Bottom of the lowest band, from local energies, in a simple cubic lattice with space group Pn3̄

A particle in the infinite continuum has H = −∇² + V, where

V = 15 C₁ + 1.5 C₂
C₁ = cos x cos y cos z
C₂ = cos(3x + z) − cos(3x − z) + cyclic

Lengths are in units of a/2π and energies of (2πħ/a)²/2m, for a cube of side a. Reciprocal vectors G = (h, j, l) have integer entries, and |G|² = h² + j² + l². Bound the least energy E₀, which is measured from V's mean. “+ cyclic” adds the two images, under x → y → z → x, of all the terms before it in its sum.

Bounds are rounded outwards (lower ones down, upper ones up). Percentages come from the printed numbers.

Term by term V ≥ −(15×1 + 1.5×6) = −24, and subdividing the cell proves V ≥ v = −15.2. To improve on E₀ ≥ −15.2, write H = (∇ + ∇S)†·(∇ + ∇S) + ε, with S real and periodic. Here ε = V + ∇²S − |∇S|² is the local energy of exp(−S). The first term is nonnegative and annihilates exp(−S), so min ε ≤ E₀ ≤ max ε (Barta).

Build S from C₁ and C₂. Each symmetrized wave C below has −∇²C = tC, so its coefficient in ∇Cᵢ·∇Cⱼ is that in CᵢCⱼ times (tᵢ + tⱼ − t)/2.

wave | t | size at most
C₁ | 3 | 1
C₂ | 10 | 6
C₃ = cos 2x + cos 2y + cos 2z | 4 | 3
C₄ = cos(2x + 2y) + cos(2x − 2y) + cyclic | 8 | 6
C₅ = sin 2x sin 2y cos z + cyclic | 9 | 3
C₆ = cos 2x cos 2y cos 2z | 12 | 1
C₇ = sin 3x sin y cos 2z + cyclic | 14 | 3
C₈ = sin 4x cos y sin 2z + cyclic | 21 | 3
C₉ = cos 4x sin 3y sin z + cyclic | 26 | 3
C₁₀ = cos 6x + cos 6y + cos 6z | 36 | 3
C₁₁ = cos(6x + 2z) + cos(6x − 2z) + cyclic | 40 | 6

C₁² = 1/8 + (1/8) C₃ + (1/16) C₄ + (1/8) C₆, so |∇C₁|² = 3/8 + (1/8) C₃ − (1/16) C₄ − (3/8) C₆
C₁C₂ = −(1/2) C₅ − (1/2) C₈, so ∇C₁·∇C₂ = −C₅ + 2 C₈
C₂² = 3 − C₃ + 4 C₇ − 4 C₉ − C₁₀ + (1/2) C₁₁, so |∇C₂|² = 30 − 8 C₃ + 12 C₇ + 12 C₉ + 8 C₁₀ − 5 C₁₁

For S = s₁C₁ + s₂C₂, ε has mean −0.375 s₁² − 30 s₂², and its terms include C₁ times 15 − 3 s₁ and C₂ times 1.5 − 10 s₂.

The coefficients 5 and 0.15 would make ∇²S cancel V. Tuned for a term-by-term estimate, S = 0.2 C₁ + 0.15 C₂ gives
ε = −0.69 + 14.4 C₁ + 0.175 C₃ + 0.0025 C₄ + 0.06 C₅ + 0.015 C₆ − 0.27 C₇ − 0.12 C₈ − 0.27 C₉ − 0.18 C₁₀ + 0.1125 C₁₁.
The waves add up to at most 18.330 in size, so E₀ ≥ −19.02, which is no better than v.

Tuned for the true minimum, S = 2.2 C₁ + 0.09 C₂ gives
ε = −2.058 + 8.4 C₁ + 0.6 C₂ − 0.5402 C₃ + 0.3025 C₄ + 0.396 C₅ + 1.815 C₆ − 0.0972 C₇ − 0.792 C₈ − 0.0972 C₉ − 0.0648 C₁₀ + 0.0405 C₁₁.
Subdivision proves −8.89 ≤ ε ≤ 8.5 everywhere.

Since min ε is concave in S, it can be maximized numerically, and then proved by subdivision. The listed waves join S in order of their terms' sizes in the last ε above. The shortfall is measured from the upper end of −7.619 ≤ E₀ ≤ −7.618, which Ritz's method and a Schur complement give in 498 fully symmetric functions (the ground state is positive, so it has that symmetry).

waves in S | rounded coefficients of C₁, C₂ | E₀ ≥ | relative shortfall | time
C₁ and C₂ | 2.2, 0.09 | −8.89 | 17% | 0.4 s
+ C₄, C₈ | 2.8, 0.10 | −8.54 | 12% | 0.6 s
+ C₃, C₅, C₆ | 2.8, 0.10 | −8.00 | 5.0% | 0.7 s
+ C₇, C₉, C₁₀, C₁₁ | 2.8, 0.10 | −7.96 | 4.5% | 1.1 s

Add one wave to C₁ and C₂ and optimize again, for six of the nine others. C₄ with a rounded coefficient of 0.046 gives E₀ ≥ −8.59 (removing 24% of the shortfall), C₅ with 0.083 gives −8.64 (20%), C₆ with 0.094 gives −8.62 (21%), C₇ with −0.046 gives −8.60 (23%) and C₈ with −0.036 gives −8.74 (12%). C₃ removes little or nothing.

Second-order perturbation theory gives −15²×(1/8)/3 − 1.5²×3/10 ≈ −10.05, which is provably too low, by about 32% of |E₀|.